Bounds on the magnetization of the Hubbard model on a chain with triangles, pentagons and six sites per cell at n = 1

Spin-½ electrons move on an infinite one-dimensional lattice with sites A, B, C, D, E and F in each cell. Each cell's bonds, with the far end's cell offset in brackets, are of four types:
  α: A–B
  β: A–D, A–E, B–D, B–E
  γ: C–D, E–F, D–F(1), E–C(1)
  δ: C–F
Coordination numbers are 3 for A, B, C and F, and 4 for D and E.

  H = −Σ_bonds t T_ij + Σ_sites U d_i,

with T_ij = Σ_σ (c†_iσ c_jσ + h.c.), n_i = n_i↑ + n_i↓ and d_i = n_i↑ n_i↓. Here t = 1 and U = 1. There is n = 1 electron per site. Let m be twice the total Sᶻ per site, and e(m) the lowest energy per site at that m. How large can m be in a ground state, with and without a field term −b m?

Bounds are rounded outwards (lower ones down, upper ones up), the lines' intercepts down and trial values Φ up; a tiny safety margin can shift even round values. Percentages come from the printed numbers, and the percentage of saturation is rounded up.

Lower bounds come from Anderson's argument. In a symmetry-averaged state equivalent terms have equal means, so one cell of H − μ Σ n_i − 2bSᶻ has the same mean as any cluster operator h with the same total coefficient for each type of term. That mean is at least the lowest level of h over all particle numbers, or the sum of these if several clusters share h. The equivalent sites are A ~ B, C ~ F and D ~ E. The coefficients are optimized on the sites A0 B0 C0 D0 (I) and D0 C1 E1 F1 (II), and then on A0 B0 C0 D0 E0 F0 C1 F1, in 6 s a point. Sites are named by position, so B1 is site B of cell 1. Upper bounds are from matrix-product states of bond dimension up to 56. The gap between the two is given relative to the energy 1.374 that the lowest trial state gains over uncorrelated sites, filled at random so as to minimize just the on-site terms. These have energy 0.

At m = 1/6, with sites numbered from 1 as listed, the coefficients on four sites, at μ = 0.9 and b = 0.37, round to
  h on I = −T_12 − 4(T_14 + T_24)/2 − 1.34 T_34 + 2(d_1 + d_2)/2 + 0.4 d_3 + 2 d_4 − 1.8(n_1 + n_2)/2 − 0.04 n_3 − 1.8 n_4 − 1.48(Sᶻ_1 + Sᶻ_2)/2 − 0.07 Sᶻ_3 − 1.47 Sᶻ_4.
  h on II = −2.66(T_14 + T_34)/2 − T_24 + 1.6 d_4 − 1.76 n_4 − 1.41 Sᶻ_4 − 0.01(Sᶻ_1 + Sᶻ_3)/2.
With 0, 1, 2, … electrons the lowest levels are about 0.00, −5.41, −9.22, −9.714, −9.721, −9.62, −8.29, −6.38, −2.88 on I; 0.00, −3.69, −5.793, −5.795, −5.796, −5.795, −5.793, −4.34, −1.92 on II. The proved minima give e ≥ [−9.7210 − 5.7958 + 0.9 × 6 + 0.37]/6 ≥ −1.625. A separate certificate, not shown, has less rounded coefficients, and its own minima over all particle numbers give −1.624.

At m = 5/6, the coefficients on four sites, at μ = 0.22 and b = 2.81, round to
  h on I = −T_12 − 4(T_14 + T_24)/2 − 0.12 T_34 + 2(d_1 + d_2)/2 − 0.09 d_3 − 0.02 d_4 − 0.44(n_1 + n_2)/2 + 0.04 n_3 + 0.54 n_4 − 11.24(Sᶻ_1 + Sᶻ_2)/2 − 0.27 Sᶻ_3 − 5.49 Sᶻ_4.
  h on II = −3.88(T_14 + T_34)/2 − T_24 + 0.12 d_2 + 1.97 d_4 + 2.02(d_1 + d_3)/2 + 0.05 n_2 − 0.53 n_4 − 0.98(n_1 + n_3)/2 − 1.72 Sᶻ_2 − 9.25 Sᶻ_4 − 5.75(Sᶻ_1 + Sᶻ_3)/2.
The levels are about 0.00, −6.09, −8.12, −8.340, −8.360, −8.358, −8.20, −3.61, 2.17 on I; 0.00, −6.85, −8.78, −9.817, −9.820, −9.55, −8.33, −6.37, 1.19 on II. The proved minima give e ≥ [−8.3601 − 9.8201 + 0.22 × 6 + 2.81 × 5]/6 ≥ −0.469. A separate certificate with less rounded coefficients gives −0.468.

The table's other lower bounds, including all those on 8 sites, come from separate certificates that are not shown. Unless stated otherwise, what follows uses the better lower bound in each row. Full polarization is m = 1. Each certificate holds at every m, as a line of slope b below e(m).
m | lower bound, 4 sites | lower bound, 8 sites | upper bound | gap | the better bound's line
0 | −1.654 | −1.486 | −1.374 | 8.2% | −1.486
1/6 | −1.624 | −1.379 | −1.271 | 7.9% | −1.519 + 0.836m
1/3 | −1.536 | −1.240 | −1.133 | 7.8% | −1.52 + 0.839m
1/2 | −1.355 | −1.081 | −0.965 | 8.4% | −1.867 + 1.571m
2/3 | −0.936 | −0.793 | −0.743 | 3.6% | −1.951 + 1.737m
5/6 | −0.468 | −0.423 | −0.397 | 1.9% | −2.533 + 2.532m
The fully polarized state is a single product state, with e(1) = 0 exactly.

Without a field, no line may lie above a trial energy at the ground state's m. Here the state with m = 0 reaches −1.374, so m ≤ (−1.374 + 1.519)/0.836 ≤ 0.18. That is 18% of saturation at most. By convexity and spin reversal e(0) is the minimum, so full polarization costs at least 0.000 + 1.374 = 1.374 and at most 0.000 + 1.486 = 1.486 per site. To beat the state with m = 5/6, saturation needs b ≥ (0.000 + 0.397)/(1/6) ≥ 2.382.

In a field, m minimizes e − bm. A line a + sm and a trial value Φ of e − bm then require a + (s − b)m ≤ Φ.
  At b = 0.5 the state with m = 0 reaches −1.374, so m ≤ (−1.374 + 1.520)/(0.839 − 0.5) ≤ 0.44.
  At b = 1 the state with m = 1/3 reaches −1.466, so m ≤ (−1.466 + 1.951)/(1.737 − 1) ≤ 0.66.
  At b = 1.5 the state with m = 2/3 reaches −1.743, so m ≥ (−1.743 + 1.520)/(0.839 − 1.5) ≥ 0.33 and m ≤ (−1.743 + 2.533)/(2.532 − 1.5) ≤ 0.77.
  At b = 2 the state with m = 2/3 reaches −2.076, so m ≥ (−2.076 + 1.867)/(1.571 − 2) ≥ 0.48 and m ≤ (−2.076 + 2.533)/(2.532 − 2) ≤ 0.86.

Convexity also brackets the field that holds a given m between chords (lower limits under 0.01 are left out):
  m = 1/6: b ≤ (−0.965 + 1.379)/(1/3) ≤ 1.25
  m = 1/3: b ≥ (−1.240 + 1.374)/(1/3) ≥ 0.40 and b ≤ (−0.743 + 1.240)/(1/3) ≤ 1.50
  m = 1/2: b ≥ (−1.081 + 1.374)/0.5 ≥ 0.58 and b ≤ (−0.743 + 1.081)/(1/6) ≤ 2.03
  m = 2/3: b ≥ (−0.793 + 0.965)/(1/6) ≥ 1.03 and b ≤ (−0.397 + 0.793)/(1/6) ≤ 2.38
  m = 5/6: b ≥ (−0.423 + 0.743)/(1/6) ≥ 1.92 and b ≤ (0.000 + 0.423)/(1/6) ≤ 2.54